Zero-point energy of ¹²¹Sb¹H from local energies

The ³Σ⁻ state of ¹²¹Sb¹H, not rotating and with electron spin ignored, is modelled in cm⁻¹ on the whole line by

H = −37.95 d²/dx² + V, V = 24290y² + 800y³ + 1000y⁴, y = 1 − e⁻ˣ < 1.

Here x = 1.5(r − 1.724) for a bond length r in Å, and the reduced mass 0.99949 u gives the kinetic coefficient K = 37.95. V was fitted to CCSD(T)/def2-TZVPP energies from 1.38 to 2.42 Å (rms error 4 cm⁻¹ about its unrounded minimum) and made to keep a single well outside that range; the rounded numbers define H.

Enclose the lowest eigenvalue E₀, and test the spectroscopic formulas for ¹²¹Sb¹H against it. All claims are about this model, not about experiment.

Bounds, including any figure marked "at least", are rounded outwards (lower ones down, upper ones up). Slacks and percentages come from the printed numbers.

Expanding, V = 24290(x² − 0.9671x³ + 0.5751x⁴ + …). Perturbation theory then gives levels Y₀₀ + ωₑ(v + ½) − ωₑxₑ(v + ½)², with ωₑ = 2√(37.95·24290) = 1920.2141, ωₑxₑ = 33.8088 and Dunham's constant Y₀₀ = 0.4206.

A Morse curve D(y − η)² has levels (2v + 1)√(KD)(1 − η) − K(v + ½)². With D = 24185 and η = −0.00046, V minus that curve is about −0.005118 − 22.25y + 105y² + 800y³ + 1000y⁴, which is at least −0.78 (lowest at y = 0.060). So

E₀ ≥ √(37.95·24185)·1.00046 − 37.95/4 − 0.78 ≥ 948.2.

For A = d/dx + W(y), H = K A†A + U with U = V − KW² + K(1 − y)dW/dy, so E₀ ≥ min U. A linear W repeats the Morse comparison. A term wy² in W would cancel the 800y³ at w ≈ 0.416, and keeps U bounded below for |w| < √(1000/37.95) = 5.13. Take

W = −0.4836 + 25.31y + 0.414y²,
U ≈ 951.639 − 0.08228y − 36.85y² + 4.694y³ + 993.5y⁴.

U has minima 951.297 at y = −0.137 and 951.298 at y = 0.135, so E₀ ≥ 951.29. That removes 80% of the Morse bound's slack. It is still 0.77 under the best upper bound below, 952.060014. In an uncertified grid solution the discarded K⟨A†A⟩ accounts for 0.0019 cm⁻¹, and the rest is the mean of U above the bound.

From above, take φ = exp(−24.92x − 25.4e⁻ˣ). Integrating by parts, 50.8⟨yⁿ⁺¹⟩ = (0.96 − n)⟨yⁿ⟩ + n⟨yⁿ⁻¹⟩, so ⟨y⟩ = 0.01890, ⟨y²⟩ = 0.019670159, ⟨y³⟩ = 0.00034131 and ⟨y⁴⟩ = 0.00114792. The kinetic energy is 37.95·24.92/2, and

E₀ ≤ ⟨H⟩ ≈ 472.85700 + 477.78817 + 0.27304 + 1.14792, at most 952.0662.

The local energy Hφ/φ ≈ 955.19 − 38.56y − 193.8y² + 800y³ + 1000y⁴ has variance σ² = 34.081. Also V ≥ 24300(y + 0.002)² − 13, which puts E₁ above 2788. Temple's inequality, E₀ ≥ ⟨H⟩ − σ²/(E₁ − ⟨H⟩), then lowers ⟨H⟩ by 34.081/(2788 − 952.0662) ≈ 0.01856, to E₀ ≥ 952.0475.

Now multiply φ by a polynomial F(y). Any positive ψ gives Barta's bound E₀ ≥ min Hψ/ψ, which is the factorization with W = −ψ′/ψ; a linear program chooses F for it. Temple's bound uses the F of lowest energy (Ritz's). Each slack is the distance below 952.060014, relative to the anharmonic shift |E₀ − ωₑ/2| = 8.05.

degree ≤ | Barta | slack | Temple | slack | Ritz (upper) | time
0 | 852.5 | 1240% | 952.0475 | 0.16% | 952.0662 | 200 ms
2 | 949.8 | 28% | 952.0542 | 0.072% | 952.0633 | 400 ms
4 | 950.8 | 16% | 952.05967 | 0.0043% | 952.060095 | 400 ms
6 | 951.991 | 0.86% | 952.060009 | 6.2×10⁻⁵% | 952.060014 | 600 ms
8 | 952.0565 | 0.044% | 952.060013 | 1.2×10⁻⁵% | 952.060014 | 1.0 s

Barta's certificate for degree ≤ 6 is F = 1 + 0.004412y + 0.04213y² − 0.1045y³ − 0.21y⁴ − 0.147y⁵. Its local energy dips to 951.9949 at y = −0.301, 951.9915 at y = −0.027 and 951.9911 at y = 0.203, while φ has an rms width of 0.14 in y. Sturm's theorem shows that neither F nor (H − 951.991)(Fφ)/φ has a root with y ≤ 1.

Barta's bound passes Temple's for φ alone at degree 8. For ¹²¹Sb¹H the best enclosure is 952.060013 ≤ E₀ ≤ 952.060014 cm⁻¹. Hence ωₑ/2 = 960.11 is too high by at least 8.0, ωₑ/2 − ωₑxₑ/4 = 951.655 is too low by at least 0.40 and ωₑ/2 − ωₑxₑ/4 + Y₀₀ = 952.0755 is too high by at least 0.015.

Gaps and ratios use the printed bounds unless stated. Intermediate decimals and uncertified values are each rounded from full precision. The final lower bound is the table's at degree 8, and the worked certificates are lower rungs.